Is there a gap in a qutrit chain with the moves 01 ↔ 10 and 11 ↔ 20?

Each site of an infinite chain has the states |0⟩, |1⟩, |2⟩, and H = Σhᵢ, where hᵢ acts on 2 consecutive sites as P₁ + P₂ + 2P₃, with orthogonal projectors on
P₁: 3|01⟩ − 2|10⟩
P₂: |11⟩ − 2|20⟩
P₃: |21⟩
Bound Δ, the infimum of the positive spectrum over all finite defects and domain walls between zero-energy states.

All bounds are rounded outwards (lower ones down, upper ones up). The percentage width comes from the printed bounds, as does the percentage after “at least”, which is rounded down.

The moves conserve the count N(1) + 2N(2). Up to period 3, the repeating patterns on which no term acts are 0 and 2.

Upper bounds. H maps a finite defect in such patterns only to other shapes and positions of it, and any positive level among these is at least Δ (z is the Bloch phase per step, tried at ±1). A search of hundreds of defects for low levels gave these examples:
- …222 021 222… and …222 1121 222… form a closed class, which stays in place. On it 5H = [[14,−2], [−2,21]]. Here the lowest level is (35 − √65)/10 ≤ 2.694.
- …222 0 222… and …222 11 222… form a closed class, which stays in place. On it 5H = [[4,−2], [−2,11]]. Here the lowest level is (15 − √65)/10 ≤ 0.6938.
- …000 1 000… only hops, in steps of 1. On it 13H = 13 − 6z − 6z⁻¹. At z = 1 this is 1/13.

On 3 sites, h₁+h₂ splits the strings on which it acts into connected classes:
001 010 100: [[9,−6,0], [−6,13,−6], [0,−6,4]]/13, eigenvalues 0, 7/13, 19/13
011 020 101 110 200: [[58,−26,−30,0,0], [−26,52,0,0,0], [−30,0,65,−30,0], [0,0,−30,33,−26], [0,0,0,−26,52]]/65, characteristic polynomial x(4225x⁴ − 16900x³ + 23605x² − 13410x + 2516), eigenvalues 0, 0.375, 0.852, 1.15, 1.63
012 102 (and 1 more with this spectrum): [[9,−6], [−6,4]]/13, eigenvalues 0, 1
021 (and 3 more with this spectrum): 2
111 120 201 210: [[26,−26,−26,0], [−26,52,0,0], [−26,0,97,−30], [0,0,−30,150]]/65, characteristic polynomial 325x⁴ − 1625x³ + 2532x² − 1296x + 72, eigenvalues 0.0630, 0.961, 1.45, 2.53
211 220: [[11,−2], [−2,4]]/5, characteristic polynomial 5x² − 15x + 8, eigenvalues (15 − √65)/10, (15 + √65)/10

Lower bounds. Let εₘ be the least nonzero level of m consecutive terms with open ends. Terms more than 1 apart commute, so their products are ≥ 0, and ‖h‖ ≤ 2. Squaring the block and adding its translates, as Knabe did, then gives Δ ≥ (mεₘ − 2)/(m − 1), which no length below makes positive. More flexibly, a semidefinite program makes Σᵢⱼhᵢhⱼ/(m − |i − j|) − γΣhᵢ/m + Y⊗1 − 1⊗Y ≥ 0 on the block, where Y acts on the excited states of m − 1 terms, within each class of strings that they connect. Over all translates Y cancels and only distant products are missing, so H² ≥ γH and Δ ≥ γ.
m | largest matrix | εₘ ≥ | in the class of | unknowns in Y | γ | seconds
2 | 5 | 0.0630 | 111 | 3 | fails (≈ −0.43) | 0.02
3 | 12 | 0.0436 | 0111 | 32 | 0.0656 | 0.08
4 | 30 | 0.0361 | 00111 | 227 | 0.0769230 | 0.2
5 | 76 | 0.0328 | 000111 | – | not run | 0.07
6 | 196 | 0.0313 | 0000111 | – | not run | 0.2

What mattered at m = 4. Each version of that inequality is limited by a worst block state (uncertified), whose products at distance 0, 1, … add up to about the best γ, in units of its energy. With Y = 0 it has 31, 53, 14, 2% of its energy on successive terms, whereas Y forces equal shares.
version | % of its energy in the leading parts of h | products by distance | γ
Y = 0 | P₁: 64, P₂: 25, P₃: 11 | 1.111, −1.463, 0.061, 0.003 | none
no products beyond distance 1 | P₁: 90, P₂: 9, P₃: 1 | 1.0123, −0.9716 | 0.0406
full | P₁: 100 | 1.0000, −0.9231, ≈0, ≈0 | 0.0769230

So 0.0769230 ≤ Δ ≤ 1/13, a width of under 0.001% of the upper bound. The level ε₆ ≤ 0.0314, with 29, 51, 15, 4, 1, <1% of its energy on successive terms, lies at least 59% below Δ: the ends put it inside the bulk gap.